Consistent marginals for a spin-½ Heisenberg strip with five sites and two squares per cell

Each cell n ∈ ℤ has spins aₙ, bₙ, cₙ, dₙ and fₙ of length ½ (ħ = 1), and

H = Σₙ [aₙ·bₙ + fₙ·aₙ₊₁ + aₙ·cₙ + dₙ·aₙ₊₁ + bₙ·dₙ + cₙ·fₙ + cₙ·dₙ].

Bound the ground-state energy per cell, e, by requiring a cluster's density matrix to look translation invariant.

Gaps and percentages come from the printed, rounded numbers, unless stated otherwise.

On the consecutive sites b₁, c₁, d₁, f₁, a₂, b₂, c₂ (written b₁…c₂), sharing each term equally among its copies gives

K = a₂·b₂ + f₁·a₂ + a₂·c₂ + d₁·a₂ + b₁·d₁ + c₁·f₁ + c₁·d₁,

whose translates add up to H. The sectors of K begin at −2.89142 for total spin ½ (14 multiplets), −2.410 for 3/2 (14), −0.957 for 5/2 (6) and 1.75 for 7/2 (1). So e ≥ −2.8915 (bounds are verified and rounded outwards). Averaged over translations, the true state has the same reduced density matrix (marginal) on b₁c₁ and b₂c₂, and minimizing ⟨K⟩ under that condition raises the bound to −2.8677. To see what matters, each row below requires one more operator to have the same mean on all its copies in the cluster. Each was picked for its gain and simplicity, from up to 13 tried at that step.

operator | copies' means in the previous optimal density matrix | e ≥ | part of the full gain so far
bₙ·cₙ | 0.204, 0.250 | −2.8677 | 100%

The multipliers of these conditions add terms that cancel between translates. Rounded, they give the certificate

K′ = a₂·b₂ + f₁·a₂ + a₂·c₂ + d₁·a₂ + b₁·d₁ + c₁·f₁ + c₁·d₁ − 0.69 b₁·c₁ + 0.69 b₂·c₂.

The sectors of K′ begin at −2.8677 for total spin ½, −2.375 for 3/2, −0.954 for 5/2 and 1.75 for 7/2. So e ≥ −2.8677.

On a₁…c₂, equal shares give −2.7981, and equal marginals on a₁b₁c₁ and a₂b₂c₂ give −2.7575.

operator | copies' means in the previous optimal density matrix | e ≥ | part of the full gain so far | lost if only this row is dropped (from unrounded values)
aₙ·bₙ | −0.52, −0.28 | −2.7689 | 72% | 77%
aₙ·cₙ | −0.36, −0.28 | −2.7649 | 82% | 20%
bₙ·cₙ | 0.217, 0.247 | −2.7575 | 100% | 18%

Rounded, the multipliers of these conditions give

K″ = 0.25 a₁·b₁ + 0.75 a₂·b₂ + f₁·a₂ + 0.35 a₁·c₁ + 0.65 a₂·c₂ + d₁·a₂ + b₁·d₁ + c₁·f₁ + c₁·d₁ − 0.3 b₁·c₁ + 0.3 b₂·c₂.

The lowest sectors of K″ begin at −2.7569 for total spin 0, −2.7578 for 1 and −2.188 for 2. So e ≥ −2.7578. The last row's −2.7575 uses the multipliers before rounding, in a separate certificate.

Matrix-product states of bond dimension χ give e ≤ −2.332 (χ = 2), −2.635 (χ = 4), −2.666 (χ = 8), −2.672 (χ = 16) and −2.673 (χ = 32). The best product state found has −1.750, so the correlation energy is about 0.923. The table's three lower bounds impose no condition, equal means for the terms of H, and equal marginals. The gap from the third to −2.673 is given relative to the correlation energy.

best cluster tried of each length | states | no condition | terms of H | marginals | gap | time
a₁…a₂ | 64 | −3.130 | −3.130 | −3.130 | 50% | 0.07 s
b₁…c₂ | 128 | −2.8915 | −2.8915 | −2.8677 | 21% | 0.04 s
a₁…c₂ | 256 | −2.7981 | −2.7649 | −2.7575 | 9.2% | 0.1 s
a₁…d₂ | 512 | −2.903 | −2.7578 | −2.754 | 8.8% | 0.2 s
a₁…f₂ | 1024 | −2.946 | −2.756 | −2.754 | 8.8% | 0.5 s
a₁…a₃ | 2048 | −2.848 | −2.726 | −2.725 | 5.6% | 1 s
b₁…c₃ | 4096 | −2.757 | −2.720 | −2.715 | 4.6% | 6 s

Hence −2.715 ≤ e ≤ −2.673. The lower bound comes from the marginals on b₁…c₃, by a separate certificate that is not printed. On b₁…c₃, operators outside H close 11% of the gap left at −2.720.

uncertified mean | optimum on 7 spins | on 12 | trial state
aₙ·bₙ | −0.416 | −0.388 | −0.378
fₙ·aₙ₊₁ | −0.303 | −0.375 | −0.378
aₙ·cₙ | −0.416 | −0.310 | −0.298
dₙ·aₙ₊₁ | −0.256 | −0.298 | −0.298
bₙ·dₙ | −0.561 | −0.490 | −0.473
cₙ·fₙ | −0.560 | −0.486 | −0.473
cₙ·dₙ | −0.357 | −0.368 | −0.374
bₙ·cₙ | 0.224 | 0.223 | 0.222

The optimum has entropy 1.17 bits on b₁…c₂ but 1.72 on b₁c₁, a drop that no translation-invariant state can have. On b₁…c₃ the drop is 0.61 bits.